A characteristic polynomial for two bosons and an impurity on the complete graph of five sites

The bonds ⟨ij⟩ are 1–2, 1–3, 1–4, 1–5, 2–3, 2–4, 2–5, 3–4, 3–5, 4–5. Two bosons hop with amplitude −t and an impurity with −t′. Two bosons on one site have energy U, and each boson on the impurity's site adds V. Enclose the lowest eigenvalue E₀ for
  (a) t = 1; t′ = 2; U = −2; V = 2
  (b) t = 1; t′ = 2; U = 4; V = 1
  (c) t = 1; t′ = 3; U = 4; V = 2

Bounds are rounded outwards (lower ones down, upper ones up). Percentages come from the rounded numbers as printed.

(a) Let ψ depend on the particles' sites, in the order named. No off-diagonal element is positive, so by Perron–Frobenius some ground state is nonnegative and has every symmetry. Up to the site permutations (1 2 3 4 5) and (1 2), and exchanging the bosons, the amplitudes (with their weights) are ψ₁ on [1,1,1] (5), ψ₂ on [1,1,2] (20), ψ₃ on [1,2,1] (40), ψ₄ on [1,2,3] (60). The weight w counts the configurations that share an amplitude. H is symmetric for the squared norm Σ wψ², and ⟨H⟩ = Σ wψ(Hψ)/Σ wψ². On the amplitudes, H acts as
  (Hψ)₁ = 2ψ₁ − 8ψ₂ − 8ψ₃
  (Hψ)₂ = −2ψ₁ − 8ψ₂ − 2ψ₃ − 6ψ₄
  (Hψ)₃ = −ψ₁ − ψ₂ − 3ψ₃ − 9ψ₄
  (Hψ)₄ = −2ψ₂ − 6ψ₃ − 8ψ₄
The sums of the principal minors, size by size, are 2 − 8 − 3 − 8 = −17; −32 − 14 − 16 + 22 + 52 − 30 = −18; 124 + 232 + 4 + 220 = 580; 184. So q(x) = det(x − H) = x⁴ + 17x³ − 18x² − 580x + 184.

Expand about a whole number just below the spectrum: q(−16 + u) = u⁴ − 47u³ + 702u² − 3332u + 760. The roots u are real because H is Hermitian, and positive because the signs alternate. With cₖ the coefficient of uᵏ, Σ 1/u = −c₁/c₀ and Σ 1/u² = (c₁² − 2c₀c₂)/c₀², and each sum exceeds the term of the lowest root. Σ 1/u = 833/190 gives E₀ ≥ −15.7720 (Newton's step), and Σ 1/u² = (3332² − 2·760·702)/760² gives E₀ ≥ −16 + 760/√10035184 ≥ −15.7601. The quotient of the sums is a weighted mean of the roots, so E₀ ≤ −16 + 3332·760/10035184 ≤ −15.7476. The trial state ψ = (7, 9, 6, 7) has Hψ = (−106, −140, −97, −110) and ⟨H⟩ = (−3710 − 25200 − 23280 − 46200)/(245 + 1620 + 1440 + 2940) ≤ −15.7550.

Hence −15.7601 ≤ E₀ ≤ −15.7550, a gap of 0.037% of the trial energy's depth below the best unsymmetrized configuration (at −2). Numerically (uncertified) E₀ ≈ −15.75996, so the upper bound has 97% of the slack.

(b) Now
  (Hψ)₁ = 6ψ₁ − 8ψ₂ − 8ψ₃
  (Hψ)₂ = −2ψ₁ − 2ψ₂ − 2ψ₃ − 6ψ₄
  (Hψ)₃ = −ψ₁ − ψ₂ − 4ψ₃ − 9ψ₄
  (Hψ)₄ = −2ψ₂ − 6ψ₃ − 8ψ₄
The minors add to 6 − 2 − 4 − 8 = −8; −28 − 32 − 48 + 6 + 4 − 22 = −120; 84 + 152 − 68 + 36 = 204; 216. So q(x) = x⁴ + 8x³ − 120x² − 204x + 216.

Now q(−16 + u) = u⁴ − 56u³ + 1032u² − 6604u + 5528. Σ 1/u = 1651/1382 gives E₀ ≥ −15.1630, and Σ 1/u² = (6604² − 2·5528·1032)/5528² gives E₀ ≥ −16 + 5528/√32203024 ≥ −15.0259. Their quotient gives E₀ ≤ −16 + 6604·5528/32203024 ≤ −14.8663. The trial state ψ = (5, 6, 8, 8) has Hψ = (−82, −86, −115, −124) and ⟨H⟩ = (−2050 − 10320 − 36800 − 59520)/(125 + 720 + 2560 + 3840) = −7246/483 ≤ −15.0020.

Hence −15.0259 ≤ E₀ ≤ −15.0020, a gap of 0.16% of the trial energy's depth below the best unsymmetrized configuration (at 0). Numerically E₀ ≈ −15.0210, so the upper bound has 79% of the slack.

(c) Now
  (Hψ)₁ = 8ψ₁ − 12ψ₂ − 8ψ₃
  (Hψ)₂ = −3ψ₁ − 5ψ₂ − 2ψ₃ − 6ψ₄
  (Hψ)₃ = −ψ₁ − ψ₂ − 4ψ₃ − 12ψ₄
  (Hψ)₄ = −2ψ₂ − 8ψ₃ − 10ψ₄
The minors add to 8 − 5 − 4 − 10 = −11; −76 − 40 − 80 + 18 + 38 − 56 = −196; 280 + 664 − 368 + 252 = 828; 3056. So q(x) = x⁴ + 11x³ − 196x² − 828x + 3056.

Now q(−19 + u) = u⁴ − 65u³ + 1343u² − 8903u + 2904. Σ 1/u = 8903/2904 gives E₀ ≥ −18.6739, and Σ 1/u² = (8903² − 2·2904·1343)/2904² gives E₀ ≥ −19 + 2904/√71463265 ≥ −18.6565. Their quotient gives E₀ ≤ −19 + 8903·2904/71463265 ≤ −18.6382. The trial state ψ = (4, 5, 6, 7) has Hψ = (−76, −91, −117, −128) and ⟨H⟩ = (−1520 − 9100 − 28080 − 53760)/(80 + 500 + 1440 + 2940) = −4623/248 ≤ −18.6411.

Hence −18.6565 ≤ E₀ ≤ −18.6411, a gap of 0.083% of the trial energy's depth below the best unsymmetrized configuration (at 0). Numerically E₀ ≈ −18.6563, so the upper bound has 99% of the slack.